Bound states of a waveguide junction with three leads

· · · ← A · · ·
· · · · B · C D
· · · · E · F ·
· · ← G H I J K
· · · L M N O ·
· · · P Q · R ·
S T U V · · · ·
↓ · · · · · · ·

The lettered columns are 2, 3, 3, 3, 3, 2, 2 and 3 wide, and the rows, from the top, 3, 2, 3, 2, 3, 2 and 3 high. Each arrow continues its row or column to infinity. With hard walls, bound the eigenvalues λₙ of −∇² below the continuum.

Bounds are rounded outwards (lower ones down, upper ones up). Gaps and binding energies come from the printed numbers.

The leads are 2 and 3 wide, so the continuum's edge is π²/9 = 1.096623. Cutting off the leads and separating these pieces, with Neumann conditions on all sides that aren't entirely wall, can only lower any level that lies below the edge:

piece | size | hard on | levels/π²
A | 3×3 | right, top | (1/6)² + (1/6)² = 1/18; too high: (1/6)² + (1/2)² = 5/18
BE | 3×5 | left, right | too high: (1/3)² + 0 = 1/9
C | 2×2 | left, top | too high: (1/4)² + (1/4)² = 1/8
D, K | 3×2 | right, bottom, top | too high: (1/6)² + (1/2)² = 5/18
F | 2×3 | left, right | too high: (1/2)² + 0 = 1/4
GLPV | 3×10 | bottom, top | 0 + (1/10)² = 1/100; 0 + (1/5)² = 1/25; 0 + (3/10)² = 9/100; too high: (1/3)² + (1/10)² = 109/900
HMQ | 3×7 | bottom | 0 + (1/14)² = 1/196; 0 + (3/14)² = 9/196; too high: (1/3)² + (1/14)² = 205/1764
IN | 2×5 | bottom, top | 0 + (1/5)² = 1/25; too high: 0 + (2/5)² = 4/25
J | 2×2 | no side | 0 + 0 = 0; too high: 0 + (1/2)² = 1/4
OR | 2×5 | right, bottom | (1/4)² + (1/10)² = 29/400; too high: (1/4)² + (3/10)² = 61/400
S | 2×3 | left, top | (1/4)² + (1/6)² = 13/144; too high: (1/4)² + (1/2)² = 5/16
TU | 6×3 | bottom, top | too high: 0 + (1/3)² = 1/9

With ten values below 1/9, at most ten levels lie there. Hard walls around GHLMPQ (6×7, with 85/1764 and 193/1764) and IJNO (4×5, with 41/400) prove at least three.

Cut each lead off. A hard wall at the cut raises the levels. A Robin wall with the coefficient κ = √(t − ε), where t is that lead's threshold, can only lower any level that lies below the energy ε. With ε at the edge, finite elements (Lehmann–Goerisch from below, Ritz from above) bracket the count:

lead kept, in widths | Robin levels ≥ | hard levels ≤ | count | time
0 | 0.3385, 0.6393, 0.8650, 0.9170, 1.057, 1.103 | 0.3404, 0.6412, 0.8702, 1.056, 1.123 | 4 to 5 | 0.5 s
1/2 | 0.3388, 0.6396, 0.8665, 0.9890, 1.059, 1.105 | 0.3390, 0.6399, 0.8671, 1.050, 1.095, 1.111 | 5 | 0.6 s
3/2 | 0.3388, 0.6396, 0.8666, 1.013, 1.060, 1.105 | 0.3389, 0.6398, 0.8668, 1.027, 1.064, 1.106 | 5 | 0.7 s

Putting ε at each level gives the lower bounds below, and trial tails that decay at the rate κ give the upper ones. Binding is the edge minus the upper bound.

n | widest lead's κ | lower | upper | binding/edge | gap/binding
1 | 0.8703 | 0.338890 | 0.338893 | 69.1% | 0.00040%
2 | 0.6758 | 0.639699 | 0.639706 | 41.7% | 0.0015%
3 | 0.4793 | 0.866721 | 0.866746 | 21.0% | 0.011%
4 | 0.2786 | 1.01895 | 1.01898 | 7.08% | 0.039%
5 | 0.1881 | 1.06115 | 1.06119 | 3.23% | 0.11%

So exactly five levels lie below the edge. The maps give the trial probabilities in percent (uncertified), with the sign of ψ, or ± where both signs matter.

n = 1, with under 1% in the leads:
 ·  ·  ·  · <1  ·  ·  ·
 ·  ·  ·  · <1  · <1 <1
 ·  ·  ·  ·  1  · <1  ·
 ·  ·  ·  4 15  4  1 <1
 ·  ·  · 18 40  8  1  ·
 ·  ·  ·  4  4  · <1  ·
<1 <1 <1 <1  ·  ·  ·  ·

n = 2, with under 1% in the leads:
  ·   ·   ·   ·  <1   ·   ·   ·
  ·   ·   ·   ·  <1   ·  <1  <1
  ·   ·   ·   ·  <1   ·  <1   ·
  ·   ·   ·  −2  +5 +12  +6  <1
  ·   ·   · −19 ±10 +22  +9   ·
  ·   ·   · −10  −3   ·  <1   ·
 <1  <1  <1  −2   ·   ·   ·   ·

n = 3, with under 1% in the leads:
  ·   ·   ·   ·  <1   ·   ·   ·
  ·   ·   ·   ·  <1   ·  <1  <1
  ·   ·   ·   ·  +5   ·  <1   ·
  ·   ·   ·  +8 +19  −2  −4  <1
  ·   ·   ·  ±8  ±8  −7  −6   ·
  ·   ·   · −16  −6   ·  <1   ·
 <1  <1  −2  −9   ·   ·   ·   ·

n = 4, with 25% in the leads:
  ·   ·   ·   · +42   ·   ·   ·
  ·   ·   ·   · +17   ·  <1  <1
  ·   ·   ·   ·  +7   ·  <1   ·
  ·   ·   ·  <1  +1  <1  <1  <1
  ·   ·   ·  <1  −1  <1  <1   ·
  ·   ·   ·  +1  <1   ·  <1   ·
 <1  <1  +2  +4   ·   ·   ·   ·

n = 5, with 5% in the leads:
  ·   ·   ·   ·  −5   ·   ·   ·
  ·   ·   ·   ·  −1   ·  <1  <1
  ·   ·   ·   ·  +3   ·  <1   ·
  ·   ·   ·  +1  +8  +1  <1  <1
  ·   ·   ·  ±1  −9  −1  <1   ·
  ·   ·   ·  +5  −3   ·  <1   ·
 +1  +5 +21 +30   ·   ·   ·   ·